Bounds from closed walks for the Hubbard model on the trimerized chain at n = 1

Spin-½ electrons move on an infinite one-dimensional lattice with sites A, B and C in each cell. Each cell's bonds, with the far end's cell offset in brackets, are of two types:
  α (in trimers): A–B, B–C, with t = 1
  β (between trimers): C–A(1), with t = 0.8
Each site has two bonds.

  H = −Σ_bonds t T_ij + Σ_sites U d_i,

with T_ij = Σ_σ (c†_iσ c_jσ + h.c.), n_i = n_i↑ + n_i↓ and d_i = n_i↑ n_i↓. Here U = 5. There is n = 1 electron per site, and e is the ground-state energy per site. What do closed walks prove about e and ⟨d⟩?

Bounds are rounded outwards (lower ones down, upper ones up), and quadrature weights so that they add up to 1. Gaps come from the printed bounds, as does the percentage after “at least”, which is rounded down.

The Langer–Mattis bound. The lattice is bipartite, so averaging over particle–hole conjugation makes every ⟨n_iσ⟩ = ½. Then b_iσ = (2n_i,−σ − 1)c_iσ has {b, b†} = 1 and ⟨{c, b†}⟩ = 0, so c and b obey Pauli's principle as two orbitals would. Since d = (c†b + b†c)/4 + n_σ/2, H is quadratic in them apart from U/4 per site, and a level ε of the hopping matrix gives the block [[ε, 0.625], [0.625, 0]] for each spin. Filling the negative levels gives
  e ≥ 1.25 − avg √(ε² + 1.5625),
where avg is the mean over that matrix's spectrum. The Fermi sea in a staggered magnetic field ±Δ has ⟨d_i⟩ = ¼ − m_i², m_i being its staggered shift of ⟨n_i↑⟩. With |U|m² ≥ 2Δm − Δ²/|U|,
  e ≤ 1.25 + Δ²/5 − avg √(ε² + Δ²).

At wave number k the levels solve ε³ − 2.64ε + 1.6 cos k = 0. Let w count the walks of j steps to each site, weighted by the product of their t. Then Σw², averaged over the start, is M_2j = avg ε^2j.
  From A (and likewise C), by j:
    1: 1 on B; 0.8 on C(−1). Σw² = 1.64.
    2: 1.64 on A; 1 on C; 0.8 on B(−1). Σw² = 4.3296.
    3: 2.64 on B; 2.112 on C(−1); 0.8 on A(−1), A(1). Σw² = 12.710144.
    4: 4.3296 on A; 3.28 on C; 2.912 on B(−1); 0.8 on B(1); 0.64 on C(−2). Σw² ≈ 39.033.
    5: 7.6096 on B; 6.37568 on C(−1); 3.424 on A(−1), A(1); 0.8 on C(1); 0.64 on B(−2). Σw² ≈ 123.05.
  From B, by j:
    1: 1 on A, C. Σw² = 2.
    2: 2 on B; 0.8 on C(−1), A(1). Σw² = 5.28.
    3: 2.64 on A, C; 0.8 on B(−1), B(1). Σw² = 15.2192.
    4: 5.28 on B; 2.912 on C(−1), A(1); 0.8 on A(−1), C(1). Σw² = 46.117888.
    5: 7.6096 on A, C; 3.712 on B(−1), B(1); 0.64 on C(−2), A(2). Σw² ≈ 144.19.
    6: 15.2192 on B; 9.79968 on C(−1), A(1); 4.224 on A(−1), C(1); 0.64 on B(−2), B(2). Σw² ≈ 460.20.
Carried on to j = 6, this gives M_2 = (2 × 1.64 + 2)/3 = 1.76, M_4 = (2 × 4.3296 + 5.28)/3 = 4.6464, M_6 = 13.546496, M_8 ≈ 41.395, M_10 ≈ 130.10 and M_12 ≈ 416.57. Numbers marked ≈ are rounded from exact fractions, which the later steps use.

In x = ε², the square root has negative even derivatives and positive odd ones. So Gauss's quadrature overestimates its mean, and Radau's, with an extra node at x = 0, underestimates it.
  One Gauss node, at M_2: e ≥ 1.25 − √(1.76 + 1.5625) ≥ −0.5728.
  One Radau node, at M_4/M_2 = 2.64 with weight M_2²/M_4 = 2/3, and Δ = 2.2: 1.25 + 0.968 − (1/3) × 2.2 − (2/3)√(2.64 + 4.84) gives e ≤ −0.3386.
More nodes are zeros of the orthogonal polynomials P_(j+1) = εP_j − a_j P_(j−1), with a_j = 1.76, 0.88, 100/121, 2824/3025, 0.88, 275/353. An equation with ≈ has rounded coefficients, and the nodes solve the exact one. Each sum is of weight × square root, and its bound is certified from unrounded values.
  Gauss, to M_6: 3025x² − 10486x + 4400 = 0 at 0.48843 and 2.97802; 0.48924 × 1.43211 + 0.51076 × 2.13085 ≈ 1.78900, so e ≥ −0.5390.
  Radau, to M_8, Δ = 2.2: 6875x² − 30250x + 26944 = 0 at 1.24038 and 3.15962; 0.20962 × 2.20000 + 0.38416 × 2.46584 + 0.40622 × 2.82836 ≈ 2.55738, so e ≤ −0.3393.
  Gauss, to M_10: 625x³ − 3300x² + 4356x − 800 = 0 at 0.21825, 1.79572 and 3.26603; 0.33334 × 1.33445 + 0.33333 × 1.83254 + 0.33333 × 2.19739 ≈ 1.78812, so e ≥ −0.5382.
  Radau, to M_12, Δ = 2.2: x³ − 6.059x² + 10.397x − 4.3331 ≈ 0 at 0.61447, 2.12313 and 3.32144; 0.14770 × 2.20000 + 0.26304 × 2.33548 + 0.29943 × 2.63877 + 0.28983 × 2.85682 ≈ 2.55738, so e ≤ −0.3393.
Walks of 16, 24 or 32 steps give −0.5381 ≤ e ≤ −0.3393, in <0.1 s. By Radau's rule the lower formula is at most −0.5380.

Anderson's bound instead spreads one cell of H − μN over equivalent terms of an operator h on the sites A0 B0 C0 A1 B1 C1, numbered from 1, and takes its lowest level over all particle numbers. Sites are named by position, so B1 is site B of cell 1. The best weights, at μ = 2.67, round to
  h = −0.56(T_12 + T_56)/2 − 1.44(T_23 + T_45)/2 − 0.8 T_34 + 0.2(d_1 + d_6)/2 + 9.8(d_3 + d_4)/2 + 5(d_2 + d_5)/2 − 0.27(n_1 + n_6)/2 − 5.07(n_3 + n_4)/2 − 2.67(n_2 + n_5)/2.
With 0, 1, 2, … electrons the lowest levels are about 0.00, −3.57, −6.25, −7.77, −9.03, −9.21, −9.385, −9.378, −9.371, −8.28, −6.93, −4.42, −1.02. The proved minimum gives e ≥ [−9.3850 + 2.67 × 3]/3 ≥ −0.4584.
Below, U varies, and the best bounds' gap is relative to |upper bound|.
U | Langer–Mattis | cluster | upper bound | gap
1.25 | −0.9407 | −0.9626 | −0.8785 | 7.1%
2.5 | −0.7646 | −0.7378 | −0.6089 | 21%
5 | −0.5381 | −0.4584 | −0.3393 | 35%
10 | −0.3216 | −0.2466 | −0.1743 | 41%
20 | −0.1717 | −0.1262 | −0.0877 | 44%
The cluster is better at U = 2.5, 5, 10 and 20. At large U the two formulas tend to −3.52/|U| and −1.76/|U|.

At U = 5, a matrix-product state of bond dimension 100 improves the upper bound to −0.4350, so at least 48% of the gap between the two 32-step bounds lies on the upper side. Thus −0.4584 ≤ e ≤ −0.4350. The lower bound comes from the cluster, as worked above. Since e is concave in U with slope ⟨d⟩, the chord to U = 10 gives ⟨d⟩ ≥ (−0.2466 + 0.4350)/5 ≥ 0.037, and that to U = 2.5 gives ⟨d⟩ ≤ (−0.4350 + 0.7378)/2.5 ≤ 0.122. Uncertified, the lower formula's slope is 0.068, and the best trial state has 0.069.